One electron on the bare nuclei of C₅H₈O (SMILES C=CCC(C)=O)

The 14 nuclei of C₅H₈O are fixed by this idealized Z-matrix, in bohr and degrees:
C1
C2 C1 2.55
C3 C2 2.85 C1 124
C4 C3 2.85 C2 110 C1 115
C5 C4 2.85 C3 117 C2 −90
O6 C4 2.35 C3 122 C2 90
H7 C1 2.05 C2 122 C3 0
H8 C1 2.05 C2 121 C3 180
H9 C2 2.05 C1 119 H7 180
H10 C3 2.05 C2 113 C1 −5
H11 C3 2.05 C2 110 C1 −125
H12 C5 2.05 C4 110 C3 −175
H13 C5 2.05 C4 110 C3 65
H14 C5 2.05 C4 110 C3 −60
One nonrelativistic electron in ℝ³ has H = −½Δ − Σ Zᵢ/rᵢ in atomic units. We enclose the deepest levels of this ion, C₅H₈O⁴⁵⁺.

Bounds are rounded outwards (lower ones down, upper ones up). Percentages come from the printed numbers.

Near a nucleus Z, the other 13 attract by Φ + U₁ + U₂ + …, where the multipole Uₗ has the angular mean square (Mₗrˡ)²/(2l+1), so M₁ is the field. Its 1s level should be near e = −Z²/2 − Φ. Distances are shown rounded, but all sums use them unrounded.
C1: Φ = 6/2.55 + 6/4.77 + 6/6.63 + 6/7.46 + 8/8.37 + 2×1/2.05 + 1/3.97 + 1/5.08 + 1/6.13 + 1/9.33 + 1/6.55 + 1/8.17 ≈ 8.245, so e ≈ −26.245. The fields, 0.92 from C2, 0.26 from C3, 0.24 from H7, 0.24 from H8 and 9 more, combine to M₁ = 1.36; M₂ = 0.449 and M₃ = 0.211.
C2: Φ = 6/2.55 + 6/2.85 + 6/4.67 + 6/6.31 + 8/6.07 + 1/4.03 + 1/4.01 + 1/2.05 + 1/4.11 + 1/4.04 + 1/8.03 + 1/5.96 + 1/7.27 ≈ 9.918, so e ≈ −27.918. The fields, 0.92 from C1, 0.74 from C3, 0.28 from C4, 0.24 from H9 and 9 more, combine to M₁ = 0.913; M₂ = 0.494 and M₃ = 0.239.
C3: Φ = 6/4.77 + 2×6/2.85 + 6/4.86 + 8/4.55 + 1/5.27 + 1/6.63 + 1/4.20 + 2×1/2.05 + 1/6.59 + 1/5.43 + 1/5.36 ≈ 10.536, so e ≈ −28.536. The fields, 0.74 from C2, 0.74 from C4, 0.39 from O6, 0.26 from C1 and 9 more, combine to M₁ = 1.11; M₂ = 0.247 and M₃ = 0.239.
C4: Φ = 6/6.63 + 6/4.67 + 2×6/2.85 + 8/2.35 + 1/7.18 + 1/8.31 + 1/5.38 + 1/3.98 + 1/4.01 + 3×1/4.04 ≈ 11.493, so e ≈ −29.493. The fields, 1.4 from O6, 0.74 from C3, 0.74 from C5, 0.28 from C2 and 9 more, combine to M₁ = 0.458; M₂ = 0.668 and M₃ = 0.376.
C5: Φ = 6/7.46 + 6/6.31 + 6/4.86 + 6/2.85 + 8/4.53 + 1/7.48 + 1/9.11 + 1/7.37 + 1/4.96 + 1/6.47 + 3×1/2.05 ≈ 9.058, so e ≈ −27.058. The fields, 0.74 from C4, 0.39 from O6, 0.25 from C3, 0.24 from H12 and 9 more, combine to M₁ = 1.31; M₂ = 0.249 and M₃ = 0.204.
O6: Φ = 6/8.37 + 6/6.07 + 6/4.55 + 6/2.35 + 6/4.53 + 1/9.25 + 1/9.81 + 2×1/6.04 + 1/4.87 + 1/4.77 + 1/5.81 + 1/5.86 ≈ 8.199, so e ≈ −40.199. The fields, 1.1 from C4, 0.29 from C5, 0.29 from C3, 0.16 from C2 and 9 more, combine to M₁ = 1.92; M₂ = 0.559 and M₃ = 0.203.

Cutting space into disjoint balls and their exterior, with Neumann conditions, lowers every level. For a nucleus alone in a ball of radius d, the slopes of hydrogen's regular s and p solutions at Zd give floors, in units of Z²: O (d = 1) has its first two levels above −0.501×64 and −0.159×64; C (d = 0.9) has its first two levels above −0.504×36 and −0.183×36; H (d = 0.6) has no level under −2.557. In C4's ball the others attract by at most Σ Z/(distance − 0.9) ≈ 6/5.73 + 6/3.77 + 2×6/1.95 + 8/1.45 + 1/6.28 + 1/7.41 + 1/4.48 + 1/3.08 + 1/3.11 + 3×1/3.14, which rounds up to 16.5. The exterior's potential is harmonic, so it is lowest on some ball's surface. For each ball, here are that attraction, the floors under its first two levels, and the floor under the potential on its surface.
ball | others | first | second | surface
C1 | 11.2 | −29.4 | −17.8 | −17.9
C2 | 13.6 | −31.8 | −20.2 | −20.3
C3 | 14.5 | −32.7 | −21.1 | −21.2
C4 | 16.5 | −34.7 | −23.1 | −23.2
C5 | 12.3 | −30.5 | −18.9 | −19.0
O6 | 11.4 | −43.5 | −21.6 | −19.4
H10 (the worst H) | 13.4 | −16.0 | – | −15.1
So at most 6 levels lie under ρ = −23.2, set by C4's surface, and the ground energy is at least −43.5, against −1058 for the united atom.

With that count, Temple's lower bound lies about σ²/(−23.2 − e) under the energy of a trial function with variance σ². A plain 1s has σ² ≈ M₁²/Z² + 9M₂²/2Z⁴ + 45M₃²/Z⁶. The factor 1 + Σ Uₗ(1/(lZ²) + r/((l+1)Z)), over l ≤ L, cancels those multipoles and gains about 9M₁²/4Z⁴ + 15M₂²/2Z⁶ + 525M₃²/8Z⁸.
C1: σ² ≈ 1.36²/36 + 0.449²/288 + 0.211²/1037 ≈ 0.052, and with every remainder bounded it is at most 0.053, costing 0.053/3.05 = 0.017. Polarizing gains 0.0032 + 3.2×10⁻⁵ + 1.7×10⁻⁶, and leaves σ² ≤ 0.0012, 0.00018, 0.00012 for L = 1, 2, 3.
C2: σ² ≈ 0.913²/36 + 0.494²/288 + 0.239²/1037 ≈ 0.024, and with every remainder bounded it is at most 0.025, costing 0.025/4.72 = 0.0053. Polarizing gains 0.0014 + 3.9×10⁻⁵ + 2.2×10⁻⁶, and leaves σ² ≤ 0.00097, 9.8×10⁻⁵, 2.8×10⁻⁵ for L = 1, 2, 3.
C3: σ² ≈ 1.11²/36 + 0.247²/288 + 0.239²/1037 ≈ 0.034, and with every remainder bounded it is at most 0.035, costing 0.035/5.34 = 0.0066. Polarizing gains 0.0021 + 9.8×10⁻⁶ + 2.2×10⁻⁶, and leaves σ² ≤ 0.00034, 0.00012, 4.9×10⁻⁵ for L = 1, 2, 3.
C4: σ² ≈ 0.458²/36 + 0.668²/288 + 0.376²/1037 ≈ 0.0075, and with every remainder bounded it is at most 0.0077, costing 0.0077/6.29 = 0.0012. Polarizing gains 0.00036 + 7.2×10⁻⁵ + 5.5×10⁻⁶, and leaves σ² ≤ 0.0018, 0.00019, 2.2×10⁻⁵ for L = 1, 2, 3.
C5: σ² ≈ 1.31²/36 + 0.249²/288 + 0.204²/1037 ≈ 0.048, and with every remainder bounded it is at most 0.049, costing 0.049/3.86 = 0.013. Polarizing gains 0.0030 + 1.0×10⁻⁵ + 1.6×10⁻⁶, and leaves σ² ≤ 0.00054, 0.00015, 9.6×10⁻⁵ for L = 1, 2, 3.
O6: σ² ≈ 1.92²/64 + 0.559²/910 + 0.203²/5825 ≈ 0.058, and with every remainder bounded it is at most 0.059, costing 0.059/17.0 = 0.0035. Polarizing gains 0.0020 + 8.9×10⁻⁶ + 1.6×10⁻⁷, and leaves σ² ≤ 0.00052, 4.5×10⁻⁵, 3.4×10⁻⁵ for L = 1, 2, 3.

Lehmann's method treats the 6 functions together: if (H−λ)(H−ρ) is negative on the span of m of them, m levels lie between λ and ρ. Terms between sites are bounded by Cauchy–Schwarz. This and Ritz's upper bounds take 0.9 s of interval arithmetic. The table has each level's enclosure without polarization, its widths before rounding as L grows, and the best enclosure.
level | near | L=0 | widths at L=1, 2, 3 | best | width/Φ
1 | O6 | [−40.2027, −40.1992] | 3×10⁻⁵, 2×10⁻⁶, 2×10⁻⁶ | [−40.201307, −40.201304] | 4×10⁻⁵%
2 | C4 | [−29.4941, −29.4928] | 0.0003, 3×10⁻⁵, 4×10⁻⁶ | [−29.493256, −29.493251] | 4×10⁻⁵%
3 | C3 | [−28.5429, −28.5363] | 6×10⁻⁵, 2×10⁻⁵, 9×10⁻⁶ | [−28.538451, −28.538441] | 9×10⁻⁵%
4 | C2 | [−27.9230, −27.9178] | 0.0002, 2×10⁻⁵, 6×10⁻⁶ | [−27.919337, −27.919330] | 7×10⁻⁵%
5 | C5 | [−27.071, −27.058] | 0.0001, 4×10⁻⁵, 2×10⁻⁵ | [−27.06135, −27.06132] | 0.0003%
6 | C1 | [−26.263, −26.244] | 0.0004, 6×10⁻⁵, 4×10⁻⁵ | [−26.24808, −26.24804] | 0.0005%

The C levels spread over at least 3.24, from C4 up to C1. To more digits C1's e is in [−26.2447700, −26.2447699], so level 6 lies between 0.00327 and 0.00332 below it. The balls' −43.5 was 8.2% too low.